A wire network of seven cells at flux 1/2 per square

· 1 · ·
· 2 3 4
5 5 3 6
7 · · ·

Equal digits mark the unit squares of one cell, and thin wires follow the cells' outlines. With f = 1/2 flux quanta per square, bound the lowest eigenvalue λ of (−i d/ds − a)², where a is the vector potential along a wire and junctions are Kirchhoff. In a superconductor, λ sets the Little–Parks shift of Tc.

Bounds are rounded outwards (lower ones down, upper ones up). Percentages come from the printed bounds.

From the picture's lower left corner, the junctions are at A(1, 3), B(2, 3), C(3, 3), D(1, 2), E(2, 2), F(3, 2), G(4, 2), H(0, 1), I(1, 1), J(2, 1), K(3, 1). A ring of length P whose flux is δ from an integer costs at least (2πδ/P)². Share out each wire's kinetic energy among rings:

cells enclosed | wires | P | flux | level | share | share×level ≥
1 | AB AB′ | 4 | 1/2 | π²/16 | 1/4 | 0.154
2 | AB AD BE DE | 4 | 1/2 | π²/16 | 1/4 | 0.154
4 | CF CG FG | 4 | 1/2 | π²/16 | 1/4 | 0.154
6 | FG FK GK | 4 | 1/2 | π²/16 | 1/4 | 0.154
7 | HI HI′ | 4 | 1/2 | π²/16 | 1/4 | 0.154
3, 4 | BC BE CG EJ FG FK JK | 8 | 3/2 | π²/64 | 1/4 | 0.038
3, 6 | BC BE CF EJ FG GK JK | 8 | 3/2 | π²/64 | 1/4 | 0.038
5, 7 | DE DH EJ HI′ IJ | 8 | 3/2 | π²/64 | 1/2 | 0.077
2, 3, 5 | AB AD BC CF DH FK HI IJ JK | 10 | 5/2 | π²/100 | 1/2 | 0.049

No wire's shares may exceed 1 in all, and each wire collects share×level from every ring through it. The phase θ is for later.

wire | cells beside it | ℓ | θ = 2πf∫x dy | share used | cost per probability
AB | 1, 2 | 1 | 0 | 1 | 0.154 + 0.154 + 0.049 = 0.357
AB′ | 1 | 3 | −π | 1/4 | 0.154
AD | 2 | 1 | −π | 3/4 | 0.154 + 0.049 = 0.203
BC | 3 | 1 | 0 | 1 | 0.038 + 0.038 + 0.049 = 0.125
BE | 2, 3 | 1 | −2π | 3/4 | 0.154 + 0.038 + 0.038 = 0.230
CF | 3, 4 | 1 | −3π | 1 | 0.154 + 0.038 + 0.049 = 0.241
CG | 4 | 2 | −4π | 1/2 | 0.154 + 0.038 = 0.192
DE | 2, 5 | 1 | 0 | 3/4 | 0.154 + 0.077 = 0.231
DH | 5 | 2 | 0 | 1 | 0.077 + 0.049 = 0.126
EJ | 3, 5 | 1 | −2π | 1 | 0.038 + 0.038 + 0.077 = 0.153
FG | 4, 6 | 1 | 0 | 1 | 0.154 + 0.154 + 0.038 + 0.038 = 0.384
FK | 3, 6 | 1 | −3π | 1 | 0.154 + 0.038 + 0.049 = 0.241
GK | 6 | 2 | −4π | 1/2 | 0.154 + 0.038 = 0.192
HI | 5, 7 | 1 | 0 | 3/4 | 0.154 + 0.049 = 0.203
HI′ | 7 | 3 | π | 3/4 | 0.154 + 0.077 = 0.231
IJ | 5 | 1 | 0 | 1 | 0.077 + 0.049 = 0.126
JK | 3 | 1 | 0 | 1 | 0.038 + 0.038 + 0.049 = 0.125

The cheapest wire bounds the whole, so λ ≥ 0.125, set by BC and JK. From above, London's trial state has constant modulus. If its phase winds (0, 1, 1, 0, 1, 1, 0) times around the cells, its loop currents 2πj obey Kirchhoff's equations, with lengths as resistances and winding − flux as the source:

4j₁ − j₂ = −1/2
−j₁ + 4j₂ − j₃ − j₅ = 1 − 1/2
−j₂ + 6j₃ − j₄ − j₅ − j₆ = 1 − 1
−j₃ + 4j₄ − j₆ = −1/2
−j₂ − j₃ + 6j₅ − j₇ = 1 − 1
−j₃ − j₄ + 4j₆ = 1 − 1/2
−j₅ + 4j₇ = −1/2

Thus j = (−75, 80, 15, −71, 0, 81, −95)/760, and Σj×(right side) = 201/760. Times 4π², over the total length 24, this gives λ ≤ 0.4351. The windings (0, 1, 1, 0, 1, 1, 1) give the next-lowest value, 0.4550.

Solving on each wire gives an exact count. The levels below k² number Σ⌊kℓ/π⌋ plus the negative pivots of the Hermitian matrix with diagonal Σ cot kℓ and off-diagonals −Σexp(iθ)/sin kℓ.

Here every kℓ is below π, so only the pivots count.

k | pivots, A to K | count
0.5403 | 3.28, 4.68, 3.06, 2.63, 2.95, 3.70, 1.91, 1.49, 2.69, 1.67, 0.0016 | 0
0.5404 | 3.28, 4.68, 3.06, 2.63, 2.94, 3.70, 1.91, 1.49, 2.69, 1.67, −0.0021 | 1

The count gives 0.29192 ≤ λ ≤ 0.29204. The rings reach 43% of that upper bound, and London's exceeds it by 49%.

The three methods at this and other fields:

flux f | rings' bound, best shares | λ | London's bound | windings
1/12 | 0.0364 | 0.0622 to 0.0623 | 0.0630 | (0, 0, 0, 0, 0, 0, 0)
1/6 | 0.0854 | 0.151 to 0.152 | 0.184 | (0, 0, 1, 0, 0, 0, 0)
1/4 | 0.113 | 0.220 to 0.221 | 0.239 | (0, 0, 1, 0, 1, 0, 0)
1/3 | 0.0772 | 0.255 to 0.256 | 0.296 | (0, 0, 1, 0, 1, 0, 0)
5/12 | 0.0561 | 0.289 to 0.290 | 0.424 | (1, 0, 1, 0, 1, 1, 0)
1/2 | 0.126 | 0.29192 to 0.29204 | 0.436 | (0, 1, 1, 0, 1, 1, 0)